Ising model on the square-kagome lattice, with J₁, J₂, J₄ and h

The infinite square-kagome lattice has sites (−1,−1), (1,−1), (−1,1), (1,1) of type A and (3,0), (0,3) of type B, repeated with periods (6,0) and (0,6), with metric R² = x² + y². Each site has a spin σ = ±1, and H = Σ J σᵢσⱼ − Σ h σᵢ, counting each pair once, with couplings labelled by symmetry class.

class | R² | example | pairs per site
1 | 4 | (−1,1) to (1,1), A–A | 2/3
2 | 5 | (1,1) to (3,0), A–B | 4/3
4 | 16 | (1,1) to (5,1), A–A | 2/3

Bound the ground-state energy per site, E₀, for (J₁, J₂, J₄, h) = (−3, 1, 2, 1), (−6, −4, 1, 1), (4, 1, −1, 1), (−6, 3, 2, 2) and (3, 1, 1, 1).

With spatial averages M = ⟨σ⟩ and C = ⟨σᵢσⱼ⟩, the energy per site is E = (2/3)J₁C₁ + (4/3)J₂C₂ + (2/3)J₄C₄ − (2/3)hM_A − (1/3)hM_B. An inequality that holds in every state of a small cluster can be averaged over all the cluster's symmetry images. That makes it a linear constraint on these moments in any configuration, periodic or not. Below, a, b, c, … are the values on a cluster's sites, in order, and brackets give the classes of their pairs. Each step adds a constraint that the last optimum violates, and minimizes E again. The steps were picked from a wider search, with the final certificate known.

For (−3, 1, 2, 1), E = −(2/3)M_A − (1/3)M_B − 2C₁ + (4/3)C₂ + (4/3)C₄. Term by term, E ≥ −17/3 at the moments (M_A, M_B, C₁, C₂, C₄) = (1, 1, 1, −1, −1).
On the pair a (1,1), b (5,1) [types AA; in class 4], L₁ = ⟨(1−a)(1−b)⟩ = 1 − 2M_A + C₄ ≥ 0. It was −2 at the last optimum; now linear programming gives E ≥ −5 at (0, 1, 1, −1, −1).
On (3,0), (1,1) [types BA; in class 2], L₂ = ⟨(1−a)(1−b)⟩ = 1 − M_A − M_B + C₂ ≥ 0. It was −1; now E ≥ −14/3 at (0, 0, 1, −1, −1).
On the triangle a (3,0), b (1,1), c (5,1) [types BAA; ab, ac in class 2; bc in 4], ⟨(a+b+c)²⟩ = 3 + 4C₂ + 2C₄ ≥ 1, as the sum is odd, so L₃ = 1 + 2C₂ + C₄ ≥ 0. It was −2; now E ≥ −11/3 at (0, 1, 1, 0, −1).
The certificate is E + 11/3 = (1/3)L₁ + (2/3)L₃ + (1/3)(1 − M_B) + 2(1 − C₁) + (1/3)(1 + C₄), in which no term is negative. From above, a search of periodic cells suggests σ = −1 only where x + y ≡ 0, 2, 10 mod 12 (12-site cell). Per cell 0 of 8, 8 of 16 and 8 of 8 pairs are antiparallel, which matches the optimum, so E₀ = −11/3.
Relative to the ordering energy (a uniformly random configuration’s energy minus this one’s), 11/3, the gap went 55%, 36%, 27%, 0, and dropping one constraint reopens it to 9.1% (L₁) or 27% (L₃). For general couplings the multipliers are h/3 on L₁, 2J₂/3 on L₃, h/3 on (1 − M_B), −2J₁/3 on (1 − C₁) and (2J₄ − 2J₂ − h)/3 on (1 + C₄). Varying h alone, the proof holds for 0 ≤ h ≤ 2.

For (−6, −4, 1, 1), E = −(2/3)M_A − (1/3)M_B − 4C₁ − (16/3)C₂ + (2/3)C₄. With L₁ to L₃, E ≥ −31/3 at (0, 1, 1, 1, −1).
On the sites of L₂, L₄ = ⟨(1−a)(1+b)⟩ = 1 + M_A − M_B − C₂ ≥ 0. It was −1; now E ≥ −10 at (0, 0, 1, 1, −1).
On the sites of L₃, (b+c−a)² ≥ 1 gives L₅ = 1 − 2C₂ + C₄ ≥ 0. It was −2; now E ≥ −29/3 at (1, 1, 1, 1, 1).
The certificate is E + 29/3 = (1/3)L₁ + (1/3)L₅ + (1/3)(1 − M_B) + 4(1 − C₁) + (14/3)(1 − C₂). Take σ = +1 everywhere. Per cell 0 of 4, 0 of 8 and 0 of 4 pairs are antiparallel, which matches the optimum, so E₀ = −29/3.
Relative to the ordering energy, 29/3, the gap went 6.9%, 3.4%, 0, and dropping one constraint reopens it to 3.4% (L₅). Dropping just L₁ costs nothing. As M_A = 1 − (1/2)L₁ + (1/2)L₅ − (1 − C₂), and M_A ≤ 1 always, any configuration within ε of E₀ has 1 − (3/2)ε ≤ M_A ≤ 1.

For (4, 1, −1, 1), E = −(2/3)M_A − (1/3)M_B + (8/3)C₁ + (4/3)C₂ − (2/3)C₄. With L₁ to L₅, E ≥ −5 at (1, −1, −1, −1, 1).
On (−1,1), (1,1) [types AA; in class 1], L₆ = ⟨(1−a)(1−b)⟩ = 1 − 2M_A + C₁ ≥ 0. It was −2; now E ≥ −14/3 at (0, 0, −1, −1, 1).
On (1,−1), (3,0), (1,1) [types ABA; ac in 1; ab, bc in 2], (a+b+c)² ≥ 1 gives L₇ = 1 + C₁ + 2C₂ ≥ 0. It was −2; now E ≥ −11/3 at (0, 1, −1, 0, 1).
The certificate is E + 11/3 = (1/3)L₂ + (1/6)L₆ + (1/2)L₇ + 2(1 + C₁) + (2/3)(1 − C₄). Take σ = −1 only where x + y ≡ 0 mod 4 (12-site cell). Per cell 8 of 8, 8 of 16 and 0 of 8 pairs are antiparallel, which matches the optimum, so E₀ = −11/3.
Relative to the ordering energy, 11/3, the gap went 36%, 27%, 0, and dropping one constraint reopens it to 9.1% (L₆) or 27% (L₇). Dropping just L₂ costs nothing. For general couplings the multipliers are h/3 on L₂, h/6 on L₆, (4J₂ − h)/6 on L₇, (2J₁ − 2J₂)/3 on (1 + C₁) and −2J₄/3 on (1 − C₄). Varying h alone, the proof holds for 0 ≤ h ≤ 4.

For (−6, 3, 2, 2), E = −(4/3)M_A − (2/3)M_B − 4C₁ + 4C₂ + (4/3)C₄. With L₁ to L₇, E ≥ −22/3 at (1, −1, 1, −1, 1).
The certificate is E + 22/3 = (1/3)L₁ + (2/3)L₂ + L₃ + 4(1 − C₁) + (4/3)(1 + C₂). Take σ = +1 on type A and σ = −1 on type B. Per cell 0 of 4, 8 of 8 and 0 of 4 pairs are antiparallel, which matches the optimum, so E₀ = −22/3.
Relative to the ordering energy, 22/3, dropping one constraint reopens the gap to 18% (L₂) or 27% (L₃). Dropping just L₁ costs nothing. As M_B = −1 + (1/2)L₁ − L₂ − (1/2)L₃ + 2(1 + C₂), and M_B ≥ −1 always, any configuration within ε of E₀ has −1 ≤ M_B ≤ −1 + (3/2)ε.

For (3, 1, 1, 1), E = −(2/3)M_A − (1/3)M_B + 2C₁ + (4/3)C₂ + (2/3)C₄. With L₁ to L₇, E ≥ −3 at (0, 1, −1, 0, −1).
The certificate is E + 3 = (1/6)L₁ + (1/3)L₂ + (1/2)L₃ + 2(1 + C₁). Take σ = −1 only where x − y ≡ 1, 2 mod 3 (6-site cell). Per cell 4 of 4, 4 of 8 and 4 of 4 pairs are antiparallel, which matches the optimum, so E₀ = −3.
For general couplings the multipliers are (4J₄ + h − 4J₂)/6 on L₁, h/3 on L₂, (4J₂ − h)/6 on L₃, (2J₂ − 2J₄)/3 on L₆ and (2J₁ − 2J₂ + 2J₄)/3 on (1 + C₁). Varying h alone, the proof holds for 0 ≤ h ≤ 4.

The searches whose results were kept took 0.2 s.